Casimir bounds for a Heisenberg magnet on a graph of eight sites and eight bonds

Site i has spin sᵢ and spin vector Sᵢ (ħ = 1). Enclose the lowest eigenvalue E₀ of
  (a) H = S₁·S₂ + S₁·S₃ + S₂·S₄ + S₃·S₅ + S₄·S₆ + S₅·S₆ + S₅·S₇ + S₆·S₈, with spin 5/2 on sites 1 and 2; 1/2 on sites 3, 4, 5, 6, 7 and 8
  (b) H = S₁·S₂ + 2S₁·S₃ + 2S₂·S₄ + 3S₃·S₅ + 3S₄·S₆ + S₅·S₆ + 3S₅·S₇ + 3S₆·S₈, with spin 3/2 on sites 1 and 2; 2 on sites 3, 4, 7 and 8; 1 on sites 5 and 6
  (c) H = S₁·S₂ + S₁·S₃ + S₂·S₄ + S₃·S₅ + S₄·S₆ + S₅·S₆ + S₅·S₇ + S₆·S₈, with spin 1/2 on sites 1, 2, 3, 4, 7 and 8; 1 on sites 5 and 6
  (d) H = 4S₁·S₂ + 5S₁·S₃ + 5S₂·S₄ + 4S₃·S₅ + 2S₄·S₆ + 5S₅·S₆ + 2S₅·S₇ + 2S₆·S₈, with all spins 1

Bounds are rounded outwards (lower ones down, upper ones up). Percentages come from the rounded numbers as printed.

(a) Giving each term its own lowest eigenvalue, E₀ ≥ −16. Larger blocks can do better, and the addition of angular momenta solves some of them.

If the spins of two groups of sites add up to p ≥ q, the scalar product of their spin vectors is at least −q(p + 1). Allowing stars (a site with some of its neighbours), write H as the sum of the left sides in
  S₅·S₇ ≥ −(1/2)·(3/2) = −3/4
  S₂·(S₁ + S₄) ≥ −(5/2)·4 = −10
  S₃·(S₁ + S₅) ≥ −(1/2)·4 = −2
  S₆·(S₄ + S₅ + S₈) ≥ −(1/2)·(5/2) = −5/4
So E₀ ≥ −14.

For an upper bound, take the state with
  S₁ + S₄ (spin 3) and S₂ + S₃ (spin 3) coupled to spin 0, with scalar product −12
  the singlets S₅·S₇ = S₆·S₈ = −3/4
In a group of sites at its largest spin p, Sᵢ acts as sᵢ/p times the group's spin, and an inner bond gives sᵢsⱼ. A bond between separate factors of the state gives ⟨Sᵢᶻ⟩⟨Sⱼᶻ⟩. This gives ⟨H⟩ = −25/3 − 5/3 − 5/3 − 3/4 − 3/4 = −79/6 ≤ −13.1666.

Hence −14 ≤ E₀ ≤ −13.1666, a gap of 6.3% of the trial energy's depth below the spectrum's mean (at 0). Numerically (uncertified) E₀ ≈ −13.5047, so the lower bound has 59% of the slack.

(b) Term by term, E₀ ≥ −239/4.

Allowing stars, write H as the sum of the left sides in
  S₁·S₃ ≥ −(3/2)·3 = −9/2
  2S₂·S₄ ≥ −2·(3/2)·3 = −9
  S₁·(S₂ + S₃) ≥ −(3/2)·(9/2) = −27/4
  3S₅·(S₃ + S₇) ≥ −3·1·5 = −15
  2S₆·(S₄ + S₈) ≥ −2·1·5 = −10
  S₆·(S₄ + S₅ + S₈) ≥ −1·6 = −6
The shared terms add up: 1 + 1 = 2 for S₁·S₃; 2 + 1 = 3 for S₄·S₆, S₆·S₈. So E₀ ≥ −205/4 = −51.25.

For an upper bound, take the state with
  S₁ + S₅ (spin 5/2) and S₃ + S₇ (spin 4) coupled to spin 3/2 up, with scalar product −25/2 and ⟨S₁ᶻ⟩ = −9/10, ⟨S₃ᶻ⟩ = ⟨S₇ᶻ⟩ = 3/2, ⟨S₅ᶻ⟩ = −3/5
  S₄ + S₈ (spin 4) and S₂ + S₆ (spin 5/2) coupled to spin 3/2 down, with scalar product −25/2 and ⟨S₂ᶻ⟩ = 9/10, ⟨S₄ᶻ⟩ = ⟨S₈ᶻ⟩ = −3/2, ⟨S₆ᶻ⟩ = 3/5
The moments follow from a rule: if spins p and q are coupled to total spin S with Sᶻ = S, the first has the mean z component [S(S+1) + p(p+1) − q(q+1)]/(2S + 2). This gives ⟨H⟩ = (−9/10)·(9/10) + 2·(−15/4) + 2·(−15/4) + 3·(−5/2) + 3·(−5/2) + (−3/5)·(3/5) + 3·(−5/2) + 3·(−5/2) = −46.17.

Hence −51.25 ≤ E₀ ≤ −46.17, a gap of 11% of the trial energy's depth below the spectrum's mean (at 0).

(c) Term by term, E₀ ≥ −33/4.

Allowing stars, write H as the sum of the left sides in
  S₅·S₇ ≥ −(1/2)·2 = −1
  S₂·(S₁ + S₄) ≥ −1
  S₃·(S₁ + S₅) ≥ −(1/2)·(5/2) = −5/4
  S₆·(S₄ + S₅ + S₈) ≥ −1·3 = −3
So E₀ ≥ −25/4 = −6.25.

For an upper bound, take the state with
  S₃ + S₆ + S₇ (spin 2) and S₄ + S₅ + S₈ (spin 2) coupled to spin 0, with scalar product −6
  the singlet S₁·S₂ = −3/4
This gives ⟨H⟩ = −3/4 − 3/4 − 3/4 − 3/2 − 3/4 − 3/4 = −21/4 = −5.25.

Hence −6.25 ≤ E₀ ≤ −5.25, a gap of 19% of the trial energy's depth below the spectrum's mean (at 0). Numerically E₀ ≈ −5.8045, so the upper bound has 55% of the slack.

(d) Term by term, E₀ ≥ −58.

Allowing stars, write H as the sum of the left sides in
  4S₂·S₄ ≥ −4·1·2 = −8
  S₅·S₆ ≥ −1·2 = −2
  3S₁·(S₂ + S₃) ≥ −3·1·3 = −9
  S₂·(S₁ + S₄) ≥ −3
  2S₃·(S₁ + S₅) ≥ −2·1·3 = −6
  2S₅·(S₃ + S₆ + S₇) ≥ −2·1·4 = −8
  2S₆·(S₄ + S₅ + S₈) ≥ −8
Here 4 + 1 = 5 for S₂·S₄; 1 + 2 + 2 = 5 for S₅·S₆; 3 + 1 = 4 for S₁·S₂; 3 + 2 = 5 for S₁·S₃; 2 + 2 = 4 for S₃·S₅. So E₀ ≥ −44.

For an upper bound, take the state with
  S₂ and S₁ + S₄ (spin 2) coupled to spin 1 down, with scalar product −3 and ⟨S₁ᶻ⟩ = ⟨S₄ᶻ⟩ = −3/4, ⟨S₂ᶻ⟩ = 1/2
  S₅ and S₃ + S₆ + S₇ (spin 3) coupled to spin 2 up, with scalar product −4 and ⟨S₃ᶻ⟩ = ⟨S₆ᶻ⟩ = ⟨S₇ᶻ⟩ = 8/9, ⟨S₅ᶻ⟩ = −2/3
  S₈ᶻ = −1
This gives ⟨H⟩ = 4·(−3/2) + 5·(−3/4)·(8/9) + 5·(−3/2) + 4·(−4/3) + 2·(−3/4)·(8/9) + 5·(−4/3) + 2·(−4/3) + 2·(8/9)·(−1) = −623/18 ≤ −34.6111.

Hence −44 ≤ E₀ ≤ −34.6111, a gap of 27% of the trial energy's depth below the spectrum's mean (at 0). Numerically E₀ ≈ −39.9459, so the upper bound has 57% of the slack.